Is there a complete gap above band 2 of a base-centred orthorhombic lattice with space group Aem2?

An atom in the infinite continuum has H = −∇² + V with

V = −2 cos x + 1.5 sin x sin y cos z + 1.5 sin 2x sin y sin z.

The coordinates are the phases bᵢ·r of the conventional cell's reciprocal basis, so ∇² = ∂x² + 1.5∂y² + 2∂z², with energies in units of ħ²b₁²/2m. Reciprocal vectors G = (h, j, l) have integer entries with j + l even, and |G|² = h² + 1.5j² + 2l². Bound Δ = min E₃(k) − max E₂(k), over the whole Brillouin zone of the primitive cell.

Bounds are rounded outwards (lower ones down, upper ones up), and squared distances are rounded up. Percentages and bounds on Δ come from the printed numbers, unless marked “before rounding” or “by slope”.

Term by term V ≥ −(2×1 + 1.5×1 + 1.5×1) = −5, and subdividing the cell proves V ≥ v = −3.3.

Symmetry and time reversal leave 1/8 of the zone, a polyhedron with corners Γ = (0, 0, 0), (1/2, 0, 0), (0, 1, 0), (0, 1, 1/8), (0, 0, 7/8), (1/2, 1, 0), (1/2, 1, 1/8) and (1/2, 0, 7/8), where |k|² ≤ 57/32. Plane waves up to a cutoff give upper bounds. On the rest H(k) ≥ d(G) = (|G| − |k|max)² − 3.3. If every d exceeds 2.2, subtracting Σ V|G⟩⟨G|V/(d − 2.2) over them (Schur) gives a lower matrix, whose levels below 2.2 are lower bounds at every k. Where a coarse search puts the edges, the two matrices give:

G² up to | waves | least d | E₂ at (0, 1/2, 0) | E₃ at (0, 1, 1/8)
8 | 33 | (√9 − 1.33)² − 3.3 ≈ −0.5 | ≤ 0.715, no lower bound | ≤ 0.494, no lower bound
14 | 59 | (√15 − 1.33)² − 3.3 ≈ 3.2 | [0.626, 0.682] | [0.404, 0.451]
24.5 | 159 | (√25 − 1.33)² − 3.3 ≈ 10.2 | [0.67534, 0.67548] | [0.43583, 0.43596]

With 159 waves, the symmetry points and corners (not all listed) show that Δ ≤ 0.436 − 0.467 = −0.031:

k | levels for V = 0 | lower bands, roughly | E₂ | E₃
Γ | 0, 1 (×2) | −1.15 | [0.467, 0.468] | [1.594, 1.595]
(1/2, 0, 0) | 1/4 (×2), 9/4 (×2) | −1.14 | [0.382, 0.384] | [2.140, 2.142]
(0, 1/2, 1/2) | 7/8 (×2), 15/8 (×4) | −0.30 | [−0.297, −0.296] | [1.419, 1.421]
(1/2, 1/2, 1/2) | 9/8 (×4) | −0.29 | [−0.292, −0.291] | [1.330, 1.332]
(0, 1, 0) | 3/2 (×2), 2 (×2) | 0.25 | [0.404, 0.405] | [0.671, 0.673]
(0, 1, 1/8) | 49/32 (×3) | 0.28 | [0.330, 0.331] | [0.435, 0.436]

In between, use that H(k) − |k|² is affine in k. Cut the domain into six cells and freeze the two lowest states of each centre. Their top Ritz value is at least E₂ and convex in k, so the corners prove E₂ ≤ 2.095:

corners | top Ritz value there
Γ, (0, 1, 0), (0, 1, 1/8), (1/2, 1, 1/8) | 1.932, 0.786, 0.455, 0.656
Γ, (0, 1, 0), (1/2, 1, 0), (1/2, 1, 1/8) | 1.815, 0.857, 0.850, 0.646
Γ, (0, 1, 1/8), (0, 0, 7/8), (1/2, 0, 7/8) | 2.049, 0.450, 0.425, 0.613
Γ, (0, 1, 1/8), (1/2, 1, 1/8), (1/2, 0, 7/8) | 2.095, 0.504, 0.509, 0.529
Γ, (1/2, 0, 0), (1/2, 1, 0), (1/2, 1, 1/8) | 0.978, 0.739, 1.320, 1.296
Γ, (1/2, 0, 0), (1/2, 1, 1/8), (1/2, 0, 7/8) | 1.082, 0.853, 1.238, 1.209

For E₃, cut the domain afresh, and in each cell add to the lower matrix a large multiple of the projector on the centre's two lowest states. That has rank two, so the least eigenvalue μ is still at most E₃. For any point c, μ − |k − c|² is concave in k, so its least value at the corners bounds the whole cell. With rounded entries this gives E₃ ≥ −0.361:

corners | μ there | c | squared distance to c | least difference
Γ, (0, 1, 0), (0, 1, 1/8), (1/2, 1, 1/8) | 0.957, 0.335, 0.363, 0.368 | (0.22, 0.71, 0.06) | 0.812, 0.182, 0.183, 0.213 | 0.145
Γ, (0, 1, 0), (1/2, 1, 0), (1/2, 1, 1/8) | 1.062, 0.336, 0.341, 0.368 | (0.25, 0.74, 0.01) | 0.885, 0.165, 0.165, 0.191 | 0.171
Γ, (0, 1, 1/8), (0, 0, 7/8), (1/2, 0, 7/8) | 0.820, 0.358, 0.372, 0.377 | (0.25, 0.5, 0.5) | 0.938, 0.719, 0.719, 0.719 | −0.361
Γ, (0, 1, 1/8), (1/2, 1, 1/8), (1/2, 0, 7/8) | 0.771, 0.359, 0.364, 0.371 | (0.25, 0.5, 0.5) | 0.938, 0.719, 0.719, 0.719 | −0.360
Γ, (1/2, 0, 0), (1/2, 1, 0), (1/2, 1, 1/8) | 1.370, 1.966, 0.335, 0.363 | (0.4, 0.8, 0.01) | 1.121, 0.971, 0.071, 0.097 | 0.249
Γ, (1/2, 0, 0), (1/2, 1, 1/8), (1/2, 0, 7/8) | 1.344, 1.868, 0.362, 0.406 | (0.5, 0.51, 0.49) | 1.121, 0.871, 0.627, 0.687 | −0.281

Conversely, E₂ ≥ 0.711 at (0, 5/8, 0) and E₃ ≤ 0.426 at about (0.031, 1.000, 0.102), both found by the bisection below, so Δ ≤ −0.285. The slack is the distance to that, as a share of its size. Now bisect the worst cell repeatedly, each half keeping its parent's bound if that is better. Here the corner values and distances aren't rounded. For comparison, the last column uses only that √(E + 3.3) has slope at most 1 in k, with at least as many cells.

cells | max E₂ ≤ | min E₃ ≥ | Δ ≥ | slack | time | Δ ≥, by slope
6 + 6 | 2.095 | −0.354 | −2.449 | 759% | 0.4 s | −7.619
8 + 8 | 2.095 | −0.293 | −2.388 | 738% | 0.6 s | −7.233
40 + 40 | 1.013 | 0.312 | −0.701 | 146% | 3.9 s | −3.844
200 + 200 | 0.781 | 0.366 | −0.415 | 46% | 19 s | −1.906
800 + 800 | 0.724 | 0.409 | −0.315 | 11% | 75 s | −1.076

So −0.315 ≤ Δ ≤ −0.285, and the bands overlap. Before rounding, the cutoff's uncertainty in the two levels behind the upper bound makes up under 1% of this interval. The cells that could still hold the edges are too spread out to locate them. The symmetry points and corners alone overestimate Δ by at least 0.435 − 0.468 + 0.285 = 0.252.

The same proof at other depths gives:

V scaled by | max E₂ | min E₃ | Δ
0.5 | [1.511, 1.564] | [1.090, 1.150] | [−0.474, −0.361]
1 | [0.711, 0.724] | [0.409, 0.426] | [−0.315, −0.285]
1.5 | [−0.200, −0.087] | [−0.463, −0.385] | [−0.376, −0.185]
2 | [−1.074, −1.018] | [−1.313, −1.236] | [−0.295, −0.162]